Ising complete graph of five spins with a mode that stretches two bonds

With Pauli matrices X, Y, Z, and no cut-off on the quanta, whose energy is the unit,
H = h + a†a + gV(a + a†), g = 0.4,
h = 0.5(X₁ + X₂ + X₃ + X₄ + X₅) + Z₁Z₂ + Z₁Z₃ + Z₁Z₄ + Z₁Z₅ + Z₂Z₃ + Z₂Z₄ + Z₂Z₅ + Z₃Z₄ + Z₃Z₅ + Z₄Z₅,
V = Z₁Z₂ + Z₃Z₄.
Enclose the lowest energy E.

Bounds are rounded outwards (lower ones down, upper ones up). Gaps come from the printed numbers.

h has the lowest level −3.847. With |A|² = A†A, dropping |a + gV|² leaves h − 0.16V² ≥ −4.249, where
V² = 2 + 2Z₁Z₂Z₃Z₄.
The bound ignores the commutators
C = [h, V] = −i(Y₁Z₂ + Z₁Y₂ + Y₃Z₄ + Z₃Y₄),
D = [V, C] = −2(X₁ + X₂ + X₃ + X₄),
C†C = 4 + 2(X₁X₂ + X₃X₄) + 2(Y₁Z₂Y₃Z₄ + Y₁Z₂Z₃Y₄ + Z₁Y₂Y₃Z₄ + Z₁Y₂Z₃Y₄).

Eigenstates have ⟨[H, Va]⟩ = ⟨(C − V)a − gV²⟩ = 0. Adding cg times this and its adjoint turns the square into |a + g(1 − c)V − gcC|², and leaves h − g²[(1 + c²)V² − c(1 − c)D + c²C†C]. Its lowest level, a lower bound on E for any c, is at least −4.171 at c = 0.1, −4.149 at 0.15, −4.139 at 0.2, −4.140 at 0.25 and −4.153 at 0.3 (near the best of eleven values tried, 8 ms in all). For c = 0.2 the operator is
h − 0.1664V² + 0.0256D − 0.0064C†C = −0.3584 + 0.4488(X₁ + X₂ + X₃ + X₄) + 0.5X₅ − 0.0128(X₁X₂ + X₃X₄) + Z₁Z₂ + Z₁Z₃ + Z₁Z₄ + Z₁Z₅ + Z₂Z₃ + Z₂Z₄ + Z₂Z₅ + Z₃Z₄ + Z₃Z₅ + Z₄Z₅ − 0.0128(Y₁Z₂Y₃Z₄ + Y₁Z₂Z₃Y₄ + Z₁Y₂Y₃Z₄ + Z₁Y₂Z₃Y₄) − 0.3328Z₁Z₂Z₃Z₄.

The adiabatic bound works with the coordinate q = (a + a†)/2 instead. The zero-point energy of an oscillator of frequency κ gives a†a ≥ (1 − κ²)q² − (1 − κ)/2, and what is left can be minimized at each q. The lowest level of h + 0.8qV is concave in q, so it lies above its chords, and its slope is at most 1.6 in size. At q = −1, −0.8, …, 1 it is at least −4.511, −4.269, −4.061, −3.908, −3.834, −3.848, −3.941, −4.092, −4.284, −4.505, −4.747. With κ = 0.5 the worst piece is −3.621 − 1.105q + 0.75q² − 0.25, at q ≈ 0.737, so E ≥ −4.279. A finer and wider grid gives −4.276 at κ = 0.5, and a coherent state at q = 0.45 gives E ≤ −3.933.

Ritz gives −4.006 with 1 quantum, −4.0413 with 2 and −4.04999 with 4. From below, E ≥ x if every 32×32 pivot Fₙ = h + n − x − (n + 1)g²VFₙ₊₁⁻¹V is positive, where a completed square shows Fₙ ≥ n/2 for large n. With that and Ritz at 16 quanta, E is in [−4.0501609, −4.0501608] (50 ms). Relative to the shift from h's level (≈ 0.203) the gaps are 98% (square), 44% (commutator) and 111% (adiabatic).

uncertified means | h | V² | D | C†C
lowest level at c = 0 | −3.82 | 2.70 | 6.34 | 5.19
at c = 0.2 | −3.81 | 2.74 | 6.21 | 5.15
Ritz state, with ⟨a†a⟩ ≈ 0.17 | −3.72 | 2.69 | 5.89 | 6.50

As g varies, with the lower bounds on the left:
g | square | commutator (c) | adiabatic (κ) | E | coherent state
0.1 | −3.871 | −3.864 (0.2) | −3.899 (0.94) | [−3.858, −3.857] | −3.848
0.2 | −3.942 | −3.914 (0.2) | −3.983 (0.82) | [−3.891, −3.890] | −3.853
0.3 | −4.066 | −4.002 (0.2) | −4.104 (0.65) | [−3.951, −3.950] | −3.870
0.4 | −4.249 | −4.139 (0.2) | −4.276 (0.5) | [−4.051, −4.050] | −3.933
0.6 | −4.828 | −4.617 (0.2) | −4.856 (0.2) | [−4.476, −4.475] | −4.409
0.8 | −5.741 | −5.489 (0.15) | −5.835 (0.1) | [−5.383, −5.382] | −5.360